Zero-point isotope shift between ⁸⁰Se⁷⁹Br and ⁸⁰Se⁸¹Br

The ²Π state of ⁸⁰Se⁷⁹Br, not rotating and with electron spin ignored, is modelled in cm⁻¹ on the whole line by

H = −0.955236 d²/dx² + V, V = 26630y² − 300y³ + 300y⁴ − 500y⁵, y = 1 − e⁻ˣ < 1.

Here x = 1.5(r − 2.293) for a bond length r in Å, and the reduced mass 39.7071 u gives the kinetic coefficient K = 0.955236. V was fitted to CCSD(T)/def2-TZVPP energies from 2.10 to 2.58 Å (rms error 0.3 cm⁻¹ about its unrounded minimum) and made to keep a single well outside that range; the rounded numbers define H.

For ⁸⁰Se⁸¹Br (reduced mass 40.2066 u) V is the same and K = 0.943369. With E(K) the lowest eigenvalue, bound Δ = E(0.955236) − E(0.943369), and the rms spread of r in ⁸⁰Se⁷⁹Br. All claims are about this model, not about experiment.

Bounds, including derived ones and any figure marked "at least", are rounded outwards (lower ones down, upper ones up). Percentages of Δ come from the printed bounds, and ⟨V⟩ is the printed upper bound less the kinetic energy.

Sturm's theorem gives V ≥ 26130y², a Morse curve, so at each K used below

E(K) ≥ √(26130K) − K/4.

This is 157.74 for ⁸⁰Se⁷⁹Br and 156.76 for ⁸⁰Se⁸¹Br. The state exp(−px − be⁻ˣ) has kinetic energy Kp/2. For ⁸⁰Se⁷⁹Br, p = 166.49 and b = 167 give 79.5186208 and ⟨V⟩ ≈ 79.7406725, so E ≤ 159.2592933, with energy variance 0.01752. For ⁸⁰Se⁸¹Br, p = 167.49 and b = 168 give 79.0024369 and ⟨V⟩ ≈ 79.2659654, so E ≤ 158.2684023, with energy variance 0.01991. From V ≥ 26000y², the next levels are at least 470.6 and 467.7. Temple's inequality subtracts 0.01752/311.34 and 0.01991/309.43, leaving the lower bounds 159.2592369 and 158.2683378.

Subtracting gives −0.6 ≤ Δ ≤ 2.5 with the Morse bound, which does not even fix the sign. But H is linear in K, so E(K) is concave, and the slope Δ/0.011867 lies between those of chords reaching a distance h further out on either side, to fictitious masses. Errors in E are then multiplied by 0.011867/h, while curvature costs more as h grows. With h = 0.5, the Morse formula gives E(1.455236) ≥ 194.63 and E(0.443369) ≥ 107.52, so

(194.63 − 159.2592933)/0.5 ≤ Δ/0.011867 ≤ (158.2684023 − 107.52)/0.5, or 0.83 ≤ Δ ≤ 1.21.

The table repeats this with three grades of bound on E, each also calculated at the fictitious masses. The last multiplies the trial state by a sextic in y (5 ms per mass), which gives [159.2592739, 159.2592740] and [158.2683801, 158.2683802] for the two real ones.

Δ from | Morse | Temple | Temple, 7 functions
subtraction | [−0.6, 2.5] | [0.99083, 0.99096] | [0.9908937, 0.9908939]
h = 0.5 | [0.83, 1.21] | [0.88, 1.18] | [0.88, 1.18]
h = 0.1 | [0.77, 1.20] | [0.963, 1.022] | [0.963, 1.022]
h = 0.04 | [0.51, 1.45] | [0.977, 1.005] | [0.977, 1.005]
h = 0.009 | [−1.1, 3.0] | [0.985, 0.997] | [0.985, 0.997]
h = 0.002 | [−9, 10] | [0.9869, 0.9949] | [0.9872, 0.9946]

With the Morse bound, chords at h = 0.5 narrow the width from 313% of Δ to 38%. With Temple's, subtraction (0.013% of Δ) beats the best chords (0.81%, at h = 0.002). With 7 functions, subtraction (2.0×10⁻⁵% of Δ) beats the best chords (0.75%, at h = 0.002). The table's best ends give 0.9908937 ≤ Δ ≤ 0.9908939 cm⁻¹. The harmonic rule √26630·(√0.955236 − √0.943369) = 0.9937939 is too high by at least 0.0029; less the Morse term 0.011867/4 it is 0.9908272, too low by at least 6.6×10⁻⁵.

The slope dE/dK is ⟨−d²/dx²⟩. Chords to K = 0.955236 ± 0.001, with 11 functions, put it between 83.217 and 83.261, so Heisenberg's inequality gives Var x ≥ 1/(4·83.261). In the other direction, the sum rule Σₙ(Eₙ − E₀)|x₀ₙ|² = 0.955236 gives Var x ≤ 0.955236/(E₁ − E₀). From V ≥ 26100y², E₂ ≥ 783, and Lehmann's method with 10 functions proves E₁ − E₀ ≥ 317.073. Dividing by the scale 1.5 Å⁻¹, the rms spread of r in ⁸⁰Se⁷⁹Br lies in [3.6530, 3.6592] pm. A grid solution has 3.6564 pm, with 0.31% of the sum rule beyond n = 1 (both uncertified). The harmonic value 3.64820 pm is too low by at least 0.0048 pm.

Gaps and ratios use the printed bounds unless stated. Intermediate decimals and uncertified values are each rounded from full precision.